Ising ring of six spins with a uniform cavity mode

With Pauli matrices X, Y, Z, and no cut-off on the quanta, whose energy is the unit,
H = h + a†a + gV(a + a†), g = 0.2,
h = 0.25(X₁ + X₂ + X₃ + X₄ + X₅ + X₆) + 0.25(Z₁Z₂ + Z₁Z₆ + Z₂Z₃ + Z₃Z₄ + Z₄Z₅ + Z₅Z₆),
V = Z₁ + Z₂ + Z₃ + Z₄ + Z₅ + Z₆.
Enclose the lowest energy E.

Bounds are rounded outwards (lower ones down, upper ones up). Gaps come from the printed numbers.

h has the lowest level −1.93185. With |A|² = A†A, dropping |a + gV|² leaves h − 0.04V² ≥ −2.021, where
V² = 6 + 2(Z₁Z₂ + Z₁Z₃ + Z₁Z₄ + Z₁Z₅ + Z₁Z₆ + Z₂Z₃ + Z₂Z₄ + Z₂Z₅ + Z₂Z₆ + Z₃Z₄ + Z₃Z₅ + Z₃Z₆ + Z₄Z₅ + Z₄Z₆ + Z₅Z₆).
The bound ignores the commutators
C = [h, V] = −0.5i(Y₁ + Y₂ + Y₃ + Y₄ + Y₅ + Y₆),
D = [V, C] = −X₁ − X₂ − X₃ − X₄ − X₅ − X₆,
C†C = 1.5 + 0.5(Y₁Y₂ + Y₁Y₃ + Y₁Y₄ + Y₁Y₅ + Y₁Y₆ + Y₂Y₃ + Y₂Y₄ + Y₂Y₅ + Y₂Y₆ + Y₃Y₄ + Y₃Y₅ + Y₃Y₆ + Y₄Y₅ + Y₄Y₆ + Y₅Y₆).

Eigenstates have ⟨[H, Va]⟩ = ⟨(C − V)a − gV²⟩ = 0. Adding cg times this and its adjoint turns the square into |a + g(1 − c)V − gcC|², and leaves h − g²[(1 + c²)V² − c(1 − c)D + c²C†C]. Its lowest level, a lower bound on E for any c, is at least −2.003 at c = 0.15, −2.000 at 0.2, −1.999 at 0.25, −2.000 at 0.3 and −2.008 at 0.4 (near the best of eleven values tried, 20 ms in all). For c = 0.25 the operator is
h − 0.0425V² + 0.0075D − 0.0025C†C = −0.25875 + 0.2425(X₁ + X₂ + X₃ + X₄ + X₅ + X₆) − 0.00125(Y₁Y₂ + Y₁Y₃ + Y₁Y₄ + Y₁Y₅ + Y₁Y₆ + Y₂Y₃ + Y₂Y₄ + Y₂Y₅ + Y₂Y₆ + Y₃Y₄ + Y₃Y₅ + Y₃Y₆ + Y₄Y₅ + Y₄Y₆ + Y₅Y₆) + 0.165(Z₁Z₂ + Z₁Z₆ + Z₂Z₃ + Z₃Z₄ + Z₄Z₅ + Z₅Z₆) − 0.085(Z₁Z₃ + Z₁Z₄ + Z₁Z₅ + Z₂Z₄ + Z₂Z₅ + Z₂Z₆ + Z₃Z₅ + Z₃Z₆ + Z₄Z₆).

The adiabatic bound works with the coordinate q = (a + a†)/2 instead. The zero-point energy of an oscillator of frequency κ gives a†a ≥ (1 − κ²)q² − (1 − κ)/2, and what is left can be minimized at each q. The lowest level of h + 0.4qV is concave in q, so it lies above its chords, and its slope is at most 2.4 in size. At q = 0, ±0.2, …, ±1.4 it is at least −1.932, −1.943, −1.978, −2.043, −2.148, −2.302, −2.509, −2.768. With κ = 0.65 the worst piece is −1.932 − 0.055q + 0.5775q² − 0.175, at q ≈ 0.048, so E ≥ −2.109. A finer and wider grid gives −2.082 at κ = 0.7, and a coherent state at q = 0 gives E ≤ −1.931.

Ritz gives −1.9688 with 1 quantum, −1.97344 with 2 and −1.974205 with 4. From below, E ≥ x if every 64×64 pivot Fₙ = h + n − x − (n + 1)g²VFₙ₊₁⁻¹V is positive, where a completed square shows Fₙ ≥ n/2 for large n. With that and Ritz at 17 quanta, E is in [−1.9742205, −1.9742204] (90 ms). Relative to the shift from h's level (≈ 0.0424) the gaps are 110% (square), 58% (commutator) and 254% (adiabatic).

uncertified means | h | V² | D | C†C
lowest level at c = 0 | −1.91 | 2.82 | 4.49 | 1.80
at c = 0.25 | −1.91 | 2.76 | 4.42 | 1.79
Ritz state, with ⟨a†a⟩ ≈ 0.030 | −1.90 | 2.42 | 4.16 | 2.06

As g varies, with the lower bounds on the left:
g | square | commutator (c) | adiabatic (κ) | E | coherent state
0.05 | −1.937 | −1.936 (0.25) | −1.940 (0.985) | [−1.935, −1.934] | −1.931
0.1 | −1.951 | −1.946 (0.25) | −1.967 (0.93) | [−1.941, −1.940] | −1.931
0.15 | −1.977 | −1.966 (0.25) | −2.007 (0.85) | [−1.954, −1.953] | −1.931
0.2 | −2.021 | −1.999 (0.25) | −2.082 (0.7) | [−1.975, −1.974] | −1.931
0.3 | −2.330 | −2.307 (0.1) | −2.545 (0.1) | [−2.182, −2.181] | −2.067
0.4 | −4.433 | −4.430 (0.02) | −4.882 (0.05) | [−4.402, −4.401] | −4.390